Nine quantum particles joined as a tree with three leaves: bounds from springs

Nine distinguishable particles of mass 1 move in the three-dimensional continuum at zero total momentum. They are bonded along 12, 13, 26, 29, 34, 45, 67, 78, and H = Σpᵢ²/2mᵢ + Σ_bonds v(r), with ħ = 1. Bound the ground-state energy E for v = ln r and v = r⁶.

Bounds are rounded outwards (lower ones down, upper ones up), and the constants in their formulas in the safe direction. Percentages come from the printed numbers.

If the kinetic energy is at least Σap², with each p conjugate to its bond, then E is at least the sum of the lowest levels e(a) of ap² + v. The naive split divides each particle's 1/2m equally among its bonds. Any springs kr²/2 on the bonds give a split that wastes nothing: if their ground state has ⟨r²⟩ = (3/2)D on a bond, then a = kD²/2 and p = Σₗ⟨rₗ·r⟩pₗ/⟨r²⟩ (optimized Hall–Post). In the tables D, a and e are rounded down in turn, and sums count each bond of a row. For k = 1 the normal modes' z = ω² solve (z − 1)(z − 3)(z⁶ − 12z⁵ + 53z⁴ − 106z³ + 95z² − 32z + 3) = 0, and are 0.151, 0.427, 1, 1.42, 2.17, 3, 3.46, 4.37, so Σω = ΣD ≈ 10.39.
bonds | naive a | D | a
12 | 1/4 + 1/6 = 5/12 | 1.24237 | 0.77174
13 | 1/4 + 1/4 = 1/2 | 1.27863 | 0.81744
26 | 1/6 + 1/4 = 5/12 | 1.24555 | 0.77569
29 | 1/6 + 1/2 = 2/3 | 1.32495 | 0.87774
34 | 1/4 + 1/4 = 1/2 | 1.29286 | 0.83574
45 | 1/4 + 1/2 = 3/4 | 1.35804 | 0.92213
67 | 1/4 + 1/4 = 1/2 | 1.28980 | 0.83179
78 | 1/4 + 1/2 = 3/4 | 1.35764 | 0.92159

For v = ln r, scaling gives e(a) ≥ 1.04433 + (ln a)/2. The best springs obey k ∝ 1/D, solved by iteration (0.09 s) and rounded.
bond | naive e | e at k = 1 | tuned k | D | a | e
12 | 0.6065 | 0.91477 | 1 | 1.24764 | 0.77830 | 0.91900
13 | 0.6977 | 0.94354 | 0.95 | 1.31085 | 0.81620 | 0.94278
26 | 0.6065 | 0.91732 | 0.99 | 1.25666 | 0.78170 | 0.92118
29 | 0.8415 | 0.97912 | 0.89 | 1.39936 | 0.87140 | 0.97550
34 | 0.6977 | 0.95461 | 0.93 | 1.34220 | 0.83769 | 0.95577
45 | 0.9004 | 1.00379 | 0.85 | 1.46966 | 0.91795 | 1.00152
67 | 0.6977 | 0.95224 | 0.93 | 1.33759 | 0.83195 | 0.95233
78 | 0.9004 | 1.00350 | 0.85 | 1.46907 | 0.91722 | 1.00112
Summing over bonds gives E ≥ 5.9484 (naive), 7.66889 (k = 1) and 7.66920 (tuned k). Parabolas α + 0.286 kr²/2 that touch v lie above it, so envelope theory gives Σα + (3/2)Σω ≤ 1.3311 + 14.9590 × √0.286, and E ≤ 9.3311. A Gaussian with variances sD has ⟨H⟩ ≤ 3.7398/s + 4 ln s + 4.1242, so E ≤ 7.8552 at s = 0.935. Write it as exp(−ρ²/4s). Any function of this hyperradius ρ sees at most −0.62330∇² + 8 ln ρ − 8.4190 in 24 dimensions, the operator that reproduces those terms, so E ≤ 7.8273. On a tree, a product of two-body ground states has no cross terms, so E ≤ 8 e(1) ≤ 8.3548, as e(1) ≤ 1.04434.
Thus 7.66920 ≤ E ≤ 7.8273. Relative to ⟨T⟩ = 4, the three splits fall short by 47%, 4.0% and 4.0%, and the envelope misses by 38%. Tuning the springs closes under 1% of the gap left at k = 1.

For v = r⁶, scaling gives e(a) ≥ 4.33859 a^(3/4). The best springs obey k ∝ D², solved by iteration (0.09 s) and rounded.
bond | naive e | e at k = 1 | tuned k | D | a | e
12 | 2.250 | 3.5723 | 0.91 | 1.29898 | 0.76774 | 3.5584
13 | 2.579 | 3.7298 | 0.94 | 1.31959 | 0.81841 | 3.7331
26 | 2.250 | 3.5860 | 0.91 | 1.30196 | 0.77127 | 3.5707
29 | 3.200 | 3.9343 | 0.98 | 1.34157 | 0.88190 | 3.9483
34 | 2.579 | 3.7922 | 0.95 | 1.32550 | 0.83455 | 3.7882
45 | 3.496 | 4.0826 | 1 | 1.35974 | 0.92444 | 4.0903
67 | 2.579 | 3.7788 | 0.95 | 1.32350 | 0.83203 | 3.7796
78 | 3.496 | 4.0808 | 1 | 1.35943 | 0.92402 | 4.0889
Summing over bonds gives E ≥ 22.429 (naive), 30.5568 (k = 1) and 30.5575 (tuned k). Parabolas α + 5 kr²/2 that touch v lie below it, so envelope theory gives Σα + (3/2)Σω ≥ −11.365 + 15.236 × √5, and E ≥ 22.703. A Gaussian with variances sD has ⟨H⟩ ≤ 3.8092/s + 1972.5 s³, so E ≤ 31.887 at s = 0.159. Functions of its hyperradius see at most −0.63487∇² + 0.11290 ρ⁶ in 24 dimensions, so E ≤ 31.586. On a tree, a product of two-body ground states has no cross terms, so E ≤ 8 e(1) ≤ 34.709, as e(1) ≤ 4.3386.
Thus 30.5575 ≤ E ≤ 31.586. Relative to the best upper bound, the three splits fall short by 29%, 3.3% and 3.3%, and the envelope misses by 28%. Tuning the springs closes under 1% of the gap left at k = 1.